Completing the square for H₅⁴⁺ as a piece of the face-centred cubic lattice

Nuclei 1–5, each of charge 1, are fixed at (0,1,1), (1,1,0), (1,1,2), (2,0,0) and (2,2,2), in units of 1/√2. An electron in ℝ³, at distances r₁, …, r₅ from them, has H = −½Δ − 1/r₁ − … − 1/r₅ in atomic units. We bound its ground energy E from below by an inequality that holds point by point.

Bounds are rounded outwards (lower ones down, upper ones up). Gaps, and the percentages of them closed, come from the printed numbers.

For any real vector field F, ‖∇ψ + Fψ‖² ≥ 0 shows that E is at least the infimum of W = V + ½div F − ½|F|², V being H's potential. With unit vectors uᵢ pointing away from the nuclei, div uᵢ = 2/rᵢ. So F = u₁ + u₂ + u₃ + u₄ + u₅ cancels V exactly, but reaches |F| = 5 far away and proves only E ≥ −12.5.

The point group C₂ makes the sites within {2,3} and {4,5} equivalent. The distances are
site | to 1 | to 2 | to 3 | to 4 | to 5
1 | 0 | 1 | 1 | 1.73 | 1.73
2 | 1 | 0 | 1.41 | 1 | 1.73
4 | 1.73 | 1 | 1.73 | 0 | 2

Keep those cusps but let F = Σ fᵢuᵢ weaken with tᵢ = rᵢ/(rᵢ + 1.2). Then V + ½div F = Σ [(fᵢ − Zᵢ)/rᵢ + ½uᵢ·∇fᵢ], Zᵢ being the charges. Tuning the coefficients, and then searching among round ones nearby, gives
f₁ = 1 − 1.5t₁ − 2t₁² + t₁(t₂+t₃) + t₁(t₄+t₅),
f₂ = 1 − 2t₂ − 2.5t₂² + 0.5t₂t₁ + 2t₂t₃ + 1.5t₂t₄,
f₄ = 1 − t₄ − 1.5t₄² + 0.5t₄t₁ + 0.5t₄t₂ − 0.5t₄t₃ + t₄t₅,
and the others by symmetry. Far away every t is 1, so Σ fᵢ = 1.5 + 2×0.5 + 2×0 = 2.5 and W = −3.125. At some nearer points, in floating point, with W from the two rounded columns before it:
point | all tᵢ | all fᵢ | V + ½div F | ½F² | W
centroid | 0.41 0.38 0.38 0.49 0.49 | 0.75 0.53 0.53 0.49 0.49 | −3.938 | 0.113 | −4.051
midway 1–2 | 0.29 0.29 0.48 0.52 0.58 | 0.94 0.75 0.23 0.40 0.36 | −3.364 | 0.232 | −3.596
midway 2–4 | 0.52 0.29 0.56 0.29 0.60 | 0.58 0.73 0.09 0.79 0.27 | −3.373 | 0.302 | −3.675
midway 2–3 | 0.37 0.37 0.37 0.51 0.51 | 0.82 0.54 0.54 0.46 0.46 | −3.940 | 0.041 | −3.981
midway 1–4 | 0.42 0.29 0.48 0.42 0.58 | 0.76 0.73 0.26 0.61 0.33 | −3.646 | 0.380 | −4.026
At a nucleus W stays finite, but can depend on the direction of approach: −3.07 ± 0.60 at 1, −3.56 ± 0.23 at 2 and −3.58 ± 0.20 at 4. The lowest value that a search finds is −4.103, at the distances 0.82, 0.88, 1.1, 1.7, 1.3 from the nuclei. Points prove nothing between them, so interval arithmetic covers space, up to symmetry, with about 80000 boxes, and proves W ≥ −4.11 in all of them and beyond. Hence E ≥ −4.11.

W is concave in the coefficients, so tuning them is a convex problem. The proved floors below come from unrounded coefficients, tuned with a penalty on their size and a margin far away to spare boxes; the last column is the optimum without those, on sample points and uncertified. If ten million boxes give no proof, the penalty is raised, and the table counts only the last try. Gaps are measured from the top of −3.8874 ≤ E ≤ −3.8838, which 11 Sturmian shells give in 2.9 s.
terms in fᵢ | coefficients | E ≥ | gap/(−E) | boxes | time | optimum
tᵢ | 3 | −5.93 | 53% | 3000 | 0.2 s | −5.90
up to tᵢ² | 6 | −5.28 | 36% | 10000 | 0.3 s | −5.22
up to tᵢ⁴ | 12 | −4.49 | 16% | 100000 | 0.4 s | −4.45
up to tᵢ², tᵢtⱼ | 16 | −4.02 | 3.5% | 700000 | 2.8 s | −4.00
up to tᵢ³, tᵢtⱼ | 19 | −3.943 | 1.5% | 4000000 | 12 s | −3.942
up to tᵢ⁴, tᵢtⱼ, tᵢ²tⱼ, tᵢtⱼ² | 42 | −3.916 | 0.83% | 10000000 | 31 s | −3.912

From the optimum −5.22, two more powers of tᵢ close 58% of the gap, and the products tᵢtⱼ instead close 91%. Leaving out one product and its symmetric partners lowers the optimum −4.00 to −4.05 for t₁t₂ (1 apart), −4.04 for t₁t₄ (1.73 apart) and −4.04 for t₂t₄ (1 apart), but widens the fourth row's optimal gap by under a fifth for t₂t₃ (1.41 apart), t₂t₅ (1.73 apart) or t₄t₅ (2 apart).